Building a superpotential for a sum of inverse powers in four dimensions, one function at a time

In the continuum in four dimensions, H = −∇² + V(r) (ħ = 1, mass ½), with V(r) = −6/r + 0.5/r⁴. Bound the lowest level E with ℓ = 0 and with ℓ = 2 by factorizing H. Errors are relative to the binding energy.

Bounds are rounded outwards (lower ones down, upper ones up). Errors come from the printed numbers, unless stated otherwise.

For ℓ = 0 and any φ(r), let A = d/dr − 3/(2r) + φ. On reduced radial functions H = A†A + L, where L = V + φ′ + 3φ/r − φ², so E ≥ inf L (Barta), as A†A ≥ 0. If the solution of Au = 0 has a finite norm and energy, it gives the upper bound ⟨L⟩. Maximizing inf L is a convex problem. Of 28 candidate terms, each step adds the one that does best and can be rounded and proved in interval arithmetic, with near ties going to the shorter formula. A few of the others, picked by rank, are compared with it, using unrounded and uncertified optima. The tables give each step's bounds, L at a few radii, and the time to round and prove the lower bound. Errors are measured from the middle of the node count's interval.

1. Alone, r/(4 + r²) leaves an error of 13%. Using r/√(1 + r²) instead would make it about the same, and using r e^(−0.5r) instead would make it 1.1 times as large. With φ = 5.5r/(4 + r²), L = 0.5/r⁴ − 6/r + 22/(4 + r²) − 41.25r²/(4 + r²)² ≥ −2.8, tightest at r ≈ 0.86 and 1.9.
2. Adding 1/r² removes 34% of the error. That gain would be 70% as large with r e^(−4r²), 15% with 1/(0.5 + r) and 5.7% with r e^(−0.5r). With φ = 5.5r/(4 + r²) − 0.2/r², L = 0.46/r⁴ − 0.2/r³ − 6/r + 2.2/(r(4 + r²)) + 22/(4 + r²) − 41.25r²/(4 + r²)² ≥ −2.69, tightest at r ≈ 0.76 and 2.0. Here u = r^(3/2) (4 + r²)^(−2.75) exp(−0.2/r).
3. Adding r/√(0.25 + r²) removes 86% of the error. That gain would be 98% as large with a constant, 58% with r e^(−0.5r) and 45% with r e^(−r²). The term r/(4 + r²) drops out. With φ = −0.54/r² + 1.443r/√(0.25 + r²), L = 0.2084/r⁴ − 0.54/r³ − 6/r + 1.55844/(r√(0.25 + r²)) + 5.772/√(0.25 + r²) − 2.082249r²/(0.25 + r²) − 1.443r²/(0.25 + r²)^(3/2) ≥ −2.508, tightest at r ≈ 1.6.
4. Adding r e^(−r) removes 61% of the error. That gain would be 82% as large with r/(1 + r²). With φ = −0.528/r² + 1.512r/√(0.25 + r²) − 0.194r e^(−r), φ′ = 1.056/r³ + 3.024/(1 + 4r²)^(3/2) + 0.194(r − 1)e^(−r) and L ≥ −2.49, tightest at r ≈ 0.65, 1.6 and 3.2.

A validated node count gives −2.478587 < E < −2.478586.
step | lower | error | upper | error | L(0.5) | L(1) | L(1.6) | L(2.4) | L(4) | time
1 | −2.8 | 13% | ∞ | – | 0.61 | −2.75 | −2.77 | −2.73 | −2.05 | 20 ms
2 | −2.69 | 8.5% | −2.34 | 5.6% | −0.60 | −2.55 | −2.62 | −2.65 | −2.02 | 30 ms
3 | −2.508 | 1.2% | −2.47781 | 0.031% | −2.476 | −2.473 | −2.507 | −2.473 | −2.382 | 40 ms
4 | −2.49 | 0.46% | −2.47766 | 0.037% | −2.366 | −2.482 | −2.489 | −2.488 | −2.487 | 80 ms

Refitting without one term multiplies the final unrounded error by 49 (1/r²), 46 (r/√(0.25 + r²)) and 2.7 (r e^(−r)). At step 4 the dual optimum (uncertified), the lowest-energy distribution that these terms can't rule out, puts probabilities 0.125, 0.713 and 0.162 at r ≈ 0.649, 1.56 and 3.30. Its ⟨r⟩ ≈ 1.73 and ⟨V⟩ ≈ −3.78 compare with the true 1.71 and −3.77.

For ℓ = 2, L = V + φ′ + 7φ/r − φ².

1. Alone, a constant leaves an error of 0.44%. Using 1/(20 + r) instead would make it 12 times as large, and using e^(−0.05r) instead would make it 15 times as large. With φ = 0.853, L = 0.5/r⁴ − 0.029/r − 0.727609 ≥ −0.733, tightest at r ≈ 4.1. Here u = r^(7/2) exp(−0.853r).
2. Adding 1/r² removes 86% of the error. That gain would be 89% as large with r/√(1 + r²). With φ = 0.8539 − 0.097/r², L = 0.490591/r⁴ − 0.485/r³ + 0.1656566/r² − 0.0227/r − 0.72914521 ≥ −0.73024, tightest at r ≈ 2.7 and 7.8. Here u = r^(7/2) exp(−0.097/r − 0.8539r).
3. Adding r/√(1 + r²) removes 90% of the error. That gain would be 54% as large with e^(−0.5r). With φ = 1.15 − 0.2434/r² − 0.2967r/√(1 + r²), L = 0.44075644/r⁴ − 1.217/r³ + 0.55982/r² + 2.05/r − 1.3225 − 0.14443356/(r√(1 + r²)) − 2.3736/√(1 + r²) + 0.68241r/√(1 + r²) − 0.08803089r²/(1 + r²) + 0.2967r²/(1 + r²)^(3/2) ≥ −0.729843, tightest at r ≈ 4.7.

A validated node count gives −0.729800740 < E < −0.729800739.
step | lower | error | upper | error | L(2) | L(3) | L(4.5) | L(6.4) | L(10) | time
1 | −0.733 | 0.44% | −0.72963 | 0.023% | −0.7109 | −0.7311 | −0.7328 | −0.7318 | −0.7305 | 8 ms
2 | −0.73024 | 0.060% | −0.729784 | 0.0023% | −0.72904 | −0.73021 | −0.73014 | −0.73021 | −0.73019 | 30 ms
3 | −0.729843 | 0.0058% | −0.72980026 | 0.000066% | −0.729833 | −0.729814 | −0.729842 | −0.729804 | −0.729599 | 80 ms

At step 3 the dual optimum (uncertified), the lowest-energy distribution that these terms can't rule out, puts probabilities 0.061 and 0.939 at r ≈ 1.71 and 4.56. Its ⟨r⟩ ≈ 4.39 and ⟨V⟩ ≈ −1.44 compare with the true 4.72 and −1.45.

These factorizations alone put the excitation energy between 1.747 and 1.761.